Temple and Lehmann bounds for a double Gaussian well in the p wave

In the continuum in three dimensions, H = −∇² + V(r) (ħ = 1, mass ½), with V(r) = −50e^(−r²) − 30e^(−4r²). Bound the lowest level E with ℓ = 1, using N-term polynomials in r times r² e^(−4r) or in r² times r² e^(−4r²) as reduced radial functions. Errors are relative to the binding energy.

Bounds are rounded outwards (lower ones down, upper ones up), and Temple's parameter ρ is rounded down. Errors and the gap come from the printed numbers.

Temple's bound, E ≥ ⟨H⟩ − σ²/(ρ − ⟨H⟩) with σ² = ⟨H²⟩ − ⟨H⟩², follows from (H − E)(H − ρ) ≥ 0. It needs a ρ above ⟨H⟩ and no higher than the rest of this sector's spectrum. Interval arithmetic shows V + 2/r² ≥ −1.671 + 3.861396/sinh²(1.4r) − 75.583284 sech²(1.4r). That Pöschl–Teller potential, a constant plus α²s(s − 1)/sinh²(αr) − α²b(b + 1) sech²(αr) with α = 1.4, s = 1.99 and b = 5.73, adds −α²(b − s − 2n)² to that constant for n nodes. It therefore has its second level at −1.671 − (1.4·1.74)² ≈ −7.61, so take ρ = −8. For reference, node counting gives −28.4262942 < E < −28.4262941. The tables give the N-term Ritz upper bound, that state's variance and Temple bound, and Lehmann's lower bound. Brackets give errors from the middle of the node count's interval.

For u = r² e^(−4r), Hu/u = 16/r − 16 − 50e^(−r²) − 30e^(−4r²). ⟨1/r⟩ = 2, ⟨e^(−r²)⟩ ≈ 0.672187 and ⟨e^(−4r²)⟩ ≈ 0.308591, so ⟨H⟩ ≈ −26.8671. The square is 256/r² − 512/r + 256 − 1600e^(−r²)/r + 1600e^(−r²) + 2500e^(−2r²) − 960e^(−4r²)/r + 960e^(−4r²) + 3000e^(−5r²) + 900e^(−8r²), so ⟨H²⟩ ≈ 1365.333 − 1024.000 + 256.000 − 2441.067 + 1075.499 + 1236.900 − 841.828 + 296.247 + 763.664 + 142.652 ≈ 829.40 and σ² ≈ 107.56. Temple subtracts 107.56/18.867 ≈ 5.701.
With u normalized and ru added, the matrices of 1, H and H² are S ≈ [[1, 0.625], [0.625, 0.46875]], H ≈ [[−26.8671, −16.0251], [−16.0251, −9.89659]] and G ≈ [[829.401, 430.8], [430.8, 259.993]]. From the unrounded entries, Ritz's equation is λ² + 31.4771λ + 116.332 ≈ 0. Lehmann's bound, the best Temple bound in the span, is the root below ρ of det(G − ρH − λ(H − ρS)), here λ² − 92.3972λ − 3498.95 ≈ 0.
N | Ritz | its σ² | its Temple bound | Lehmann
1 | −26.8 (5.7%) | 108 | −32.6 (15%) | −32.6 (15%)
2 | −27.2 (4.3%) | 161 | −35.6 (25%) | −28.86 (1.5%)
3 | −27.89 (1.9%) | 46.6 | −30.3 (6.6%) | −28.60 (0.61%)
4 | −28.349 (0.27%) | 5.20 | −28.61 (0.65%) | −28.55 (0.44%)
6 | −28.406 (0.071%) | 7.32 | −28.77 (1.2%) | −28.501 (0.26%)
8 | −28.4239 (0.0084%) | 0.359 | −28.442 (0.055%) | −28.4322 (0.021%)
At N = 8 (1.9 s), the Ritz state's innermost 1% of probability carries 43% of σ², and its outermost 1% carries 16%.

For u = r² e^(−4r²), Hu/u = 40 − 64r² − 50e^(−r²) − 30e^(−4r²). ⟨r²⟩ = 5/16 = 0.3125, ⟨e^(−r²)⟩ = 128√2/243 ≈ 0.744936 and ⟨e^(−4r²)⟩ = 4√6/27 ≈ 0.362887, so ⟨H⟩ ≈ −28.1334. The square is 1600 − 5120r² + 4096r⁴ − 4000e^(−r²) + 6400r²e^(−r²) + 2500e^(−2r²) − 2400e^(−4r²) + 3840r²e^(−4r²) + 3000e^(−5r²) + 900e^(−8r²), so ⟨H²⟩ ≈ 1600.0000 − 1600.0000 + 560.0000 − 2979.7422 + 1324.3298 + 1431.0835 − 870.9297 + 290.3099 + 891.2260 + 159.0990 ≈ 805.376 and σ² ≈ 13.888. Temple subtracts 13.888/20.133 ≈ 0.6898.
Adding r²u gives S ≈ [[1, 0.3125], [0.3125, 0.136719]], H ≈ [[−28.1334, −8.86437], [−8.86437, −2.88821]] and G ≈ [[805.376, 257.235], [257.235, 85.2601]]. From the unrounded entries, Ritz's equation is λ² + 30.5751λ + 68.5582 ≈ 0. Lehmann's is λ² + 18.0267λ − 309.297 ≈ 0.
N | Ritz | its σ² | its Temple bound | Lehmann
1 | −28.13 (1.0%) | 13.9 | −28.83 (1.4%) | −28.83 (1.4%)
2 | −28.138 (1.0%) | 14.2 | −28.85 (1.5%) | −28.78 (1.2%)
3 | −28.4163 (0.035%) | 0.791 | −28.456 (0.10%) | −28.454 (0.097%)
4 | −28.4164 (0.035%) | 0.838 | −28.458 (0.11%) | −28.445 (0.066%)
6 | −28.4258157 (0.0017%) | 0.05484 | −28.4286 (0.0081%) | −28.4277 (0.0049%)
8 | −28.426262 (0.00011%) | 0.00428 | −28.42648 (0.00065%) | −28.42641 (0.00041%)
At N = 8 (0.1 s), the Ritz state's innermost 1% of probability carries 13% of σ², and its outermost 1% carries 42%. The node count's ρ = −7.1 would take Lehmann's bound to −28.426354 (0.00021%).

With ρ = −8, the tables give at best −28.42641 ≤ E ≤ −28.426262, a gap of 0.00052%.